Weighted clusters for the spin-1/2 XY model on the stacked martini lattice, J = (1, 1, 1, 1), Δ = 0

Spins 1/2 sit on the infinite stacked martini lattice (identical layers directly above each other). Its 3D cell has four sites (A1 to A3, B), and B(0,−1,0) is B shifted by (0,−1,0) cells. Each cell's ten bonds form four symmetry classes:
class 1, J₁ = 1: A1–A2, A1–A3, A2–A3 (in a layer, making triangles)
class 2, J₂ = 1: A1–B(0,−1,0), A2–B(−1,0,0), A3–B (in a layer, making three-arm stars)
class 3, J₃ = 1: A1–A1(0,0,1), A2–A2(0,0,1), A3–A3(0,0,1) (between layers, making chains)
class 4, J₄ = 1: B–B(0,0,1) (between layers, making chains)
H = Σ J (SˣᵢSˣⱼ + SʸᵢSʸⱼ + Δ SᶻᵢSᶻⱼ) counts each bond once, with Δ = 0 and ħ = 1. Bound the ground-state energy per site, e.

Bounds are rounded outwards (lower ones down, upper ones up), and a tiny safety margin can shift even round values. Unless stated otherwise, gaps and percentages come from the printed numbers.

Let t₁, t₂, t₃, t₄ be the means of ⟨SˣSˣ + SʸSʸ⟩ over each class and z₁, z₂, z₃, z₄ those of ⟨SᶻSᶻ⟩ over each class. Then e = 0.75 t₁ + 0.75 t₂ + 0.75 t₃ + 0.25 t₄. One bond splits by its total Sᶻ, with levels −0.5, 0.5, 0. Term by term, e ≥ −(5/2) × 0.5 = −1.2500.

Any state bounds e from above. These repeat a unit along the given cell vectors, perhaps with commuting or disjoint gates on top, so that interval arithmetic can evaluate them on the infinite lattice.
optimized unit | repeated by | e ≤
16 unentangled spins | (1,0,1) (1,−2,0) (0,0,2) | −0.5206
16 spins with 40 commuting gates exp(−iθSᶻSᶻ), one a bond, in local axes | (1,0,1) (1,−2,0) (0,0,2) | −0.5561
one 16-site cluster | (1,0,1) (1,−2,0) (0,0,2) | −0.5434
one 16-site cluster joined by four 4-site gates | (1,0,1) (1,−2,0) (0,0,2) | −0.5567

For Anderson's cluster bound, spread one cell's total couplings, 3 for t₁, 3 for t₂, 3 for t₃, 1 for t₄, 0 for z₁, 0 for z₂, 0 for z₃ and 0 for z₄, over the matching terms in a cluster, to make an operator W. Averaged over its symmetry copies, ⟨W⟩ = 4e in the ground state, so e ≥ λ/4 for its lowest eigenvalue λ. The weights can be tuned, and other terms added with weights that cancel over equivalent places, since neither changes that average. These are five of 28 clusters tried with tuned weights, each the best trade-off of bound and simplicity in its size range, except IV, picked as a weaker contrast:
I, a class-3 bond with four of its eight neighbours: A1, A1(0,0,1), B(0,−1,0), B(0,−1,1), A2, A3
II, A1 with its five neighbours and three further sites: A1, A3, A2, B(0,−1,0), A1(0,0,1), A1(0,0,−1), A2(1,−1,0), B(0,−1,1), B(0,−1,−1)
III, A1 with its five neighbours and six further sites: A1, B(0,−1,0), A2, A3, A1(0,0,1), A1(0,0,−1), B(0,−1,1), B(0,−1,−1), A3(0,−1,0), A2(1,−1,0), A1(0,0,2), A1(0,0,−2)
IV, a square with six of its ten neighbours and two further sites: A1, A2, A2(0,0,1), A1(0,0,1), A3, A3(0,0,1), B, B(0,0,1), B(−1,0,0), B(0,−1,0), B(−1,0,1), B(0,−1,1)
V, a class-2 bond with its eight neighbours and four further sites: A1, B(0,−1,0), A1(0,0,1), A1(0,0,−1), B(0,−1,1), B(0,−1,−1), A2, A3, A3(0,−1,0), A2(1,−1,0), A1(0,0,2), A1(0,0,−2), B(0,−1,2), B(0,−1,−2)

The table has certified lower bounds on e, with the number of free weights in brackets. The gap is from a row's best bound to the best trial state's energy, relative to that energy's magnitude, 0.5567.
cluster | sites | bonds by class | equal weights | tuned weights | added pair terms | added four-site terms | gap | seconds
I | 6 | 3+2+1+1 | −0.7501 | −0.6892 (4) | −0.6886 (6) | −0.6886 (8) | 24% | 0.3
II | 9 | 3+4+2+2 | −0.6695 | −0.6193 (8) | −0.6161 (18) | not run | 11% | 0.7
III | 12 | 3+5+4+2 | −0.6510 | −0.6056 (8) | −0.6019 (20) | not run | 8.1% | 4
IV | 12 | 6+6+3+3 | −0.6791 | none free | none free | none free | 22% | 1
V | 14 | 3+7+4+4 | −0.6536 | −0.6035 (12) | −0.5963 (34) | not run | 7.1% | 30
On V, tuned weights close 52% of the gap from −0.6536 and added pair terms 7.4%. The 9 sites of II beat the 12 of IV by 0.063.

Number the sites of III from 1 to 12. Each row's terms share its weight evenly.
for | terms | equal weight | mean in a ground state of that W | tuned weight
t₁ | 1–3, 1–4 | 2 | 0.000 | 2.05
t₁ | 3–4 | 1 | −0.500 | 0.95
t₂ | 1–2 | 0.6 | −0.263 | 2.87
t₂ | 2–9, 2–10 | 1.2 | −0.310 | 0.37
t₂ | 5–7, 6–8 | 1.2 | −0.289 | −0.24
t₃ | 1–5, 1–6 | 1.5 | −0.275 | 2.26
t₃ | 5–11, 6–12 | 1.5 | −0.361 | 0.74
t₄ | 2–7, 2–8 | 1 | −0.274 | 1
z₁ | 1–3, 1–4 | 0 | 0.000 | 0.42
z₁ | 3–4 | 0 | −0.250 | −0.42
z₂ | 1–2 | 0 | −0.036 | −1.68
z₂ | 2–9, 2–10 | 0 | −0.062 | 0.91
z₂ | 5–7, 6–8 | 0 | −0.060 | 0.77
z₃ | 1–5, 1–6 | 0 | −0.055 | 0.31
z₃ | 5–11, 6–12 | 0 | −0.117 | −0.31
z₄ | 2–7, 2–8 | 0 | −0.040 | 0
Equal weights let t₁ be −0.500 on 3–4 but 0.000 on the equivalent 1–3. Tuning gives these two terms the weights 0.95 and 1.0, and both means become −0.138 in a mixture of the tuned W's lowest states. For total Sᶻ = 0, 1, 2, 3, 4, W's lowest levels are −2.4221, −2.4101, −2.3679, −2.2762, −2.0513, and no other sector goes below the least of them. With these rounded weights, interval Cholesky factorization proves W ≥ −2.4222, so e ≥ −0.6056.

That optimum still tells apart operators that the lattice makes equivalent. Added terms equalize the sets (a), (b) and (c) in turn, each the best of up to four tried, using five of the twelve further free weights.
set | added terms | mean just before its turn | weight
(a) | SˣSˣ + SʸSʸ on 1–7, 1–8 | 0.241 | −0.56
(a) | SˣSˣ + SʸSʸ on 2–5, 2–6 | 0.255 | 0
(a) | SˣSˣ + SʸSʸ on 7–9, 7–10, 8–9, 8–10 | 0.273 | 0.66
(a) | SˣSˣ + SʸSʸ on 7–11, 8–12 | 0.255 | −0.1
(b) | SˣSˣ + SʸSʸ on 1–11, 1–12 | 0.233 | −0.38
(b) | SˣSˣ + SʸSʸ on 5–6 | 0.254 | 0.38
(c) | SˣSˣ + SʸSʸ on 1–9, 1–10 | 0.242 | −0.29
(c) | SˣSˣ + SʸSʸ on 9–10 | 0.277 | 0.29
The 16 earlier weights are now 2.04, 0.96, 1.46, 1.79, −0.25, 3.25, −0.25, 1, 0.43, −0.43, 0.24, −0.76, 0.52, −0.68, 0.68, 0. With this rounding, W ≥ −2.4097, so e ≥ −0.6025, a gain of 0.0031. With unrounded weights, the three steps bring 36.2%, 33.3% and 30.5% of the gain. The table's −0.6019 comes from a separate certificate, with all 20 free weights tuned to seven decimals.

The best lower bound is the table's entry for V with added pair terms, whose certificate isn't printed. So −0.5963 ≤ e ≤ −0.5567, which is 0.0361 to 0.0757 below the unentangled state's −0.5206. Diagonalizing 16 sites with periods (1,0,1) (1,−1,−1) (0,1,−2) gives an uncertified −0.5736.
uncertified mean | optimum of cluster V | best trial state | difference × coefficient in e
t₁ | −0.1350 | −0.1228 | 0.0092
t₂ | −0.2799 | −0.2551 | 0.0186
t₃ | −0.2895 | −0.2781 | 0.0086
t₄ | −0.2715 | −0.2590 | 0.0031
z₁ | −0.0252 | −0.0179 | 0.0000
z₂ | −0.0438 | −0.0295 | 0.0000
z₃ | −0.0529 | −0.0440 | 0.0000
z₄ | −0.0372 | −0.0241 | 0.0000
The last column adds up to 0.0395, which differs from cluster V's gap of 0.0396 owing to rounding.

Retuning cluster III, without added terms, at other values of Δ gives these bounds, beside some of its uncertified means:
Δ | e ≥ | z₁ | z₂ | z₃ | z₄
−0.6 | −0.5511 | −0.005 | −0.03 | −0.04 | −0.03
−0.4 | −0.5662 | −0.02 | −0.04 | −0.05 | −0.03
−0.2 | −0.5845 | −0.03 | −0.04 | −0.05 | −0.03
0.2 | −0.6296 | −0.04 | −0.05 | −0.07 | −0.04
0.4 | −0.6567 | −0.04 | −0.06 | −0.08 | −0.04
0.8 | −0.7263 | −0.06 | −0.09 | −0.10 | −0.08
Used as a trial state at another Δ, the original ground state has energy e + (0.75 z₁ + 0.75 z₂ + 0.75 z₃ + 0.25 z₄)(Δ), which can't be below that row's bound. Since e ≤ −0.5567, Δ = 0.8 gives 0.75 z₁ + 0.75 z₂ + 0.75 z₃ + 0.25 z₄ ≥ (−0.7263 + 0.5567)/0.8 ≥ −0.212 and Δ = −0.6 gives 0.75 z₁ + 0.75 z₂ + 0.75 z₃ + 0.25 z₄ ≤ (−0.5511 + 0.5567)/(−0.6) ≤ −0.009.